A lower bound worked in full for HAlF with F–Al–H at 165°, (3e, 3o)

The model geometry is Cs, with these bond lengths in Å: Al–F 1.67; Al–H 1.61. Angle: H–Al–F 116°. From there the angle F–Al–H is set to 165°. H is the Coulomb Hamiltonian of 3 electrons in the 3 natural orbitals of a ²A′ CASSCF/cc-pVDZ solution, with 10 inner orbitals (9 a′, 1 a″) kept full.

Orbitals (Cs labels; main atomic weights; outer means beyond the valence shells):
1 (a″): F 2pπ
2 (a′): on Al; Al 3s 43%, Al 3p 39%
3 (a″): outer F p

With E_pq = Σ_σ a†_pσ a_qσ, and leaving out the constant energy of the nuclei and inner orbitals, H = Σ h_pq E_pq + ½ Σ (pq|rs)(E_pq E_rs − δ_qr E_ps). The integrals below, rounded to whole millihartrees (mEh), define this finite model, whose lower bounds say nothing about the continuum. Those not related to them by permutation symmetry are zero.
h₁₁ = −1690, h₂₂ = −766, h₃₃ = −386, h₁₃ = −257
(11|11) = 823, (22|22) = 356, (33|33) = 602, (11|22) = 256, (11|33) = 679, (22|33) = 260
(12|12) = 4, (13|13) = 182, (23|23) = 12
(11|13) = 245, (12|23) = −3, (13|22) = 5, (13|33) = 185

Enclose its lowest doublet energy E by a trial state and a certificate short enough to check.

Energy bounds are rounded outwards (lower ones down, upper ones up), and floors on eigenvalues and the certificate's constant are rounded down. Gaps come from the printed energies.

The determinant Φ with occupations |210⟩ has E₀ = 2h₁₁ + h₂₂ + (11|11) + 2(11|22) − (12|12) = −2815. These orthogonal functions have its spin:
E₃₁²Φ/2, with coupling to Φ (13|13) = 182, lies −2h₁₁ + 2h₃₃ − (11|11) + (33|33) − 2(11|22) + 2(22|33) + (12|12) − (23|23) = 2387 above it
On Φ and these, H − E₀ has the lower triangle [0; 182, 2387]. The coefficients 1, −0.08 give E ≤ −2815 − 13.8432/1.0064 ≤ −2828.75. Full CI, which is numerically exact, gives E ≤ −2828.812, so the correlation energy E₀ − E is 13.812 mEh.

On 3 electrons, H is a sum over pairs of K = (h + h′)/2 + v, where h and h′ act on the pair's two electrons and v is their repulsion. A doublet has on average 1.5 singlet and 1.5 triplet pairs. Each costs at least K's lowest eigenvalue for its spin (the D condition). The normalized pair 11 has 2×(−1690)/2 + 823 = −867.0, and 12 has (−1690 − 766)/2 + 256 ± 4. Here are K's blocks, as rounded lower triangles, each with a floor on its eigenvalues that was proved by exact elimination.
Singlet 11, 13, 22, 33: [−867.0; 164.8, −177.0; 4.0, −4.2, −410.0; 182.0, 79.9, 12.0, 216.0] ≥ −927.1
Singlet 12, 23: [−968.0; −126.5, −304.0] ≥ −991.3
Triplet 12, 23: [−976.0; 120.5, −328.0] ≥ −997.7
Triplet 13: −541.0
So E ≥ −1.5×991.3 − 1.5×997.7 = −2983.5, a gap of 1120% of the correlation energy.

Holes give the Q condition. The full shell has the Fock elements F₁₁ = −1690 + 823 + 2×256 − 4 + 2×679 − 182 = 817, F₂₂ = −766 + 356 + 2×256 − 4 + 2×260 − 12 = 606, F₃₃ = −386 + 602 + 2×679 − 182 + 2×260 − 12 = 1900 and F₁₃ = 186, and the energy tr(h + F) = 481. Its 3 holes have −F for h and the same repulsion, and form 1.5 singlet and 1.5 triplet pairs.
Singlet 11, 13, 22, 33: [6.0; 215.0, −497.5; 4.0, −4.2, −250.0; 182.0, 130.1, 12.0, −1298.0] ≥ −1335.6
Singlet 12, 23: [−451.5; −91.0, −981.0] ≥ −996.3
Triplet 12, 23: [−459.5; 85.0, −1005.0] ≥ −1018.0
Triplet 13: −861.5
So E ≥ 481 − 1.5×1335.6 − 1.5×1018.0 = −3049.4, a gap of 1597%.

Subtracting squares first does better. Let γ_pq = ⟨E_pq⟩ and Γ_pq,rs = Σ_στ ⟨a†_pσ a†_qτ a_sτ a_rσ⟩ = Γ_qp,sr = Γ_rs,pq in a real state, so that ⟨H⟩ = Σ h_pq γ_pq + ½ Σ (pr|qs) Γ_pq,rs. ‖B‖² is ⟨B†B⟩ summed over any spin components, and σ_pq = a†_p σ a_q with Pauli's matrices.
s₁ = ‖E₁₃ − 0.86E₂₂ + 0.08E₃₁ + 0.86‖² = 0.7396 + 0.0064γ₁₁ − 0.7396γ₂₂ + γ₃₃ + 1.8576γ₁₃ + 1.0064Γ₁₃,₃₁ + 0.7396Γ₂₂,₂₂ + 0.16Γ₁₁,₃₃ − 1.8576Γ₁₂,₃₂
s₂ = ‖σ₁₃ − 0.08σ₃₁ + 0.01σ₂₂‖² = 0.0192γ₁₁ + 0.0003γ₂₂ + 3γ₃₃ − 2.0128Γ₁₃,₁₃ − 1.0064Γ₁₃,₃₁ − 0.0003Γ₂₂,₂₂ + 0.48Γ₁₁,₃₃ − 0.0368Γ₁₂,₂₃ − 0.0184Γ₁₂,₃₂
s₃ = ‖σ₃₃‖² = 3γ₃₃ − 3Γ₃₃,₃₃

In ⟨H⟩ − 261.5s₁ − 252.6s₂ − 81.5s₃, these coefficients change:
constant: −0.7396×261.5 ≥ −193.41
γ₁₁: −1690 − 0.0064×261.5 − 0.0192×252.6 ≈ −1696.52
γ₂₂: −766 + 0.7396×261.5 − 0.0003×252.6 ≈ −572.67
γ₃₃: −386 − 261.5 − 3×252.6 − 3×81.5 = −1649.8
γ₁₃: −514 − 1.8576×261.5 ≈ −999.76
Γ₁₃,₁₃: 679 + 2.0128×252.6 ≈ 1187.43
Γ₁₃,₃₁: 182 − 1.0064×261.5 + 1.0064×252.6 ≈ 173.04
Γ₂₂,₂₂: 178 − 0.7396×261.5 + 0.0003×252.6 ≈ −15.33
Γ₃₃,₃₃: 301 + 3×81.5 = 545.5
Γ₁₁,₃₃: 182 − 0.16×261.5 − 0.48×252.6 ≈ 18.91
Γ₁₂,₂₃: −6 + 0.0368×252.6 ≈ 3.3
Γ₁₂,₃₂: 10 + 1.8576×261.5 + 0.0184×252.6 ≈ 500.41
Sharing each, unrounded, among its equal moments gives new integrals, and a new K.
Singlet 11, 13, 22, 33: [−873.52; −6.99, −312.69; 4.00, −4.24, −603.33; 18.91, −91.84, 12.00, −558.80] ≥ −874.70
Singlet 12, 23: [−874.60; 1.91, −839.24] ≥ −874.71
Triplet 12, 23: [−882.60; 1.38, −863.24] ≥ −882.70
Triplet 13: at least −658.78
So E ≥ −193.41 − 1.5×874.71 − 1.5×882.70 ≥ −2829.53, a gap of 5.2%, and with the short trial state −2829.53 ≤ E ≤ −2828.75.

What each square buys, with the weights optimized afresh each time:
square | E ≥ with those up to it | E ≥ with all but it
s₁ | −2849.4 | −2983.5
s₂ | −2834.2 | −2837.8
s₃ | −2829.5 | −2834.2

A semidefinite program over all squares of aa, a†a† and a†a (DQG) certifies −2828.846 (a gap of 0.25%, in 0.02 s). Adding T1 and T2′, the sums of two squares of cubic operators whose three-electron terms cancel, gives −2828.813 (exact but for rounding).